Lowest level of a dodecomino with attractive walls

· · · A · ·
· · · B C ·
· D E F G H
I J K · L ·

In the union of these 12 unit squares, a particle has the energy ∫|∇ψ|² + ∮αψ², so that ∂ψ/∂n + αψ = 0 on the boundary. Here α = −2 on every wall. Bound the lowest eigenvalue λ, in the continuum. Where is the coarse lower bound's slack?

Bounds are rounded outwards (lower ones down, upper ones up). Gaps come from the printed bounds.

A constant ψ gives λ ≤ (−2×22)/12 = −11/3. Along a straight run of squares, the energy per unit probability is at least the lowest level of an interval with the same length and end coefficients.

direction | runs | length | α at the ends | level ≥
along x | A, L | 1 | −2, −2 | −5.757
along x | BC | 2 | −2, −2 | −4.266
along x | DEFGH | 5 | −2, −2 | −4.001
along x | IJK | 3 | −2, −2 | −4.039
along y | ABF, CGL | 3 | −2, −2 | −4.039
along y | DJ, EK | 2 | −2, −2 | −4.266
along y | H, I | 1 | −2, −2 | −5.757

No square's two runs are cheaper than A's, so slicing gives λ ≥ −9.796.

From above, try a piecewise bilinear ψ with these corner values:

 ·  ·  · 11 11  ·  ·
 ·  ·  ·  1  1  2  ·
 ·  0  0  0  0  1 20
 0  0  0  0  1  3 20
 0  0  0  0 19 19  ·

Summed over A to L, ∫|∇ψ|² = (600 + 6 + 12 + 0 + 0 + 4 + 28 + 1954 + 0 + 0 + 0 + 1744)/6 = 2174/3 and ∫ψ² = (1596 + 12 + 42 + 0 + 0 + 4 + 70 + 5332 + 0 + 0 + 0 + 4840)/36 = 2974/9. The integral of ψ² is 1542 where α = −2. So λ ≤ −10617/1487 ≤ −7.139.

Hersch's method gives each shared edge its own number p, and adds p∫ψ² over that edge to the energy on one side and −p∫ψ² on the other, which changes nothing in total. Each square then separates into intervals with these Robin coefficients at their ends (α at walls), and λ is at least the lowest square's level. The table gives each interval's two coefficients and its ground state, with rounded constants and coordinates measured within the square, and adds up the exact levels, each rounded down.

square | x ends: ground state | y ends: ground state | level ≥
A | (−2, −2): cosh(2.40x − 1.2) | (2.2, −2): sinh(2.00y + 1.5) | −5.757 − 3.986 = −9.743
B | (−2, −0.9): cosh(2.14(1−x) − 0.45) | (−0.4, −2.2): cosh(2.27y − 0.18) | −4.582 − 5.146 = −9.728
C | (0.9, −2): cosh(2.03x + 0.48) | (−1.9, −2): cosh(2.36y − 1.1) | −4.109 − 5.570 = −9.679
D | (−2, −1.9): cosh(2.36(1−x) − 1.1) | (0.5, −2): cosh(2.04y + 0.25) | −5.570 − 4.168 = −9.738
E | (1.9, −2.3): cosh(2.30x + 1.2) | (1.9, −2): cosh(2.00y + 1.8) | −5.311 − 4.008 = −9.319
F | (2.3, −2.3): exp(2.3x) | (−2, 0.4): cosh(2.05(1−y) + 0.20) | −5.290 − 4.185 = −9.475
G | (2.3, −2.2): sinh(2.20x + 1.9) | (−2.2, 1.9): cosh(2.20(1−y) + 1.3) | −4.835 − 4.858 = −9.693
H | (2.2, −2): sinh(2.00x + 1.5) | (−2, −2): cosh(2.40y − 1.2) | −3.986 − 5.757 = −9.743
I | (−2, 2.2): sinh(2.00(1−x) + 1.5) | (−2, −2): cosh(2.40y − 1.2) | −3.986 − 5.757 = −9.743
J | (−2.2, −0.9): cosh(2.30(1−x) − 0.41) | (−2, −0.5): cosh(2.10(1−y) − 0.24) | −5.303 − 4.410 = −9.713
K | (0.9, −2): cosh(2.03x + 0.48) | (−2, −1.9): cosh(2.36(1−y) − 1.1) | −4.109 − 5.570 = −9.679
L | (−2, −2): cosh(2.40x − 1.2) | (−2, 2.2): sinh(2.00(1−y) + 1.5) | −5.757 − 3.986 = −9.743

Hence λ ≥ −9.743, set by A, H, I and L. Subdividing tightens this. Each row below uses the optimal p on its grid for the lower bound, and Rayleigh–Ritz with piecewise biquadratic functions for the upper one. Graded parts grow as 1:3:5:… from both ends.

parts per side | numbers p | functions | lower | upper | gap/(−upper) | time
1 | 13 | 71 | −9.743 | −9.629 | 1.2% | 7 ms
2 equal | 74 | 237 | −9.722 | −9.698 | 0.25% | 30 ms
4 graded | 340 | 857 | −9.7139 | −9.7087 | 0.054% | 40 ms
8 graded | 1448 | 3249 | −9.7117 | −9.7106 | 0.011% | 0.1 s
16 graded | 5968 | 12641 | −9.71108 | −9.71083 | 0.0026% | 0.7 s

With undivided squares, the best p makes all 12 levels equal, and their Lagrange multipliers act as probabilities. On the best trial state the 12 inequalities have a total slack of −9.71083 − (−9.743) ≈ 0.032. The shares, uncertified, are:

square | multiplier | trial probability | slack
H | 49.6% | 46.8% | 17.6%
L | 49.3% | 44.8% | 19.2%
A | 0.4% | 7.4% | 2.1%
G | 0.7% | 0.7% | 53.1%
C | <0.1% | 0.2% | 4.2%
B | <0.1% | 0.1% | 1.6%
F | <0.1% | <0.1% | 2.1%
the other five together | <0.1% | <0.1% | 0.1%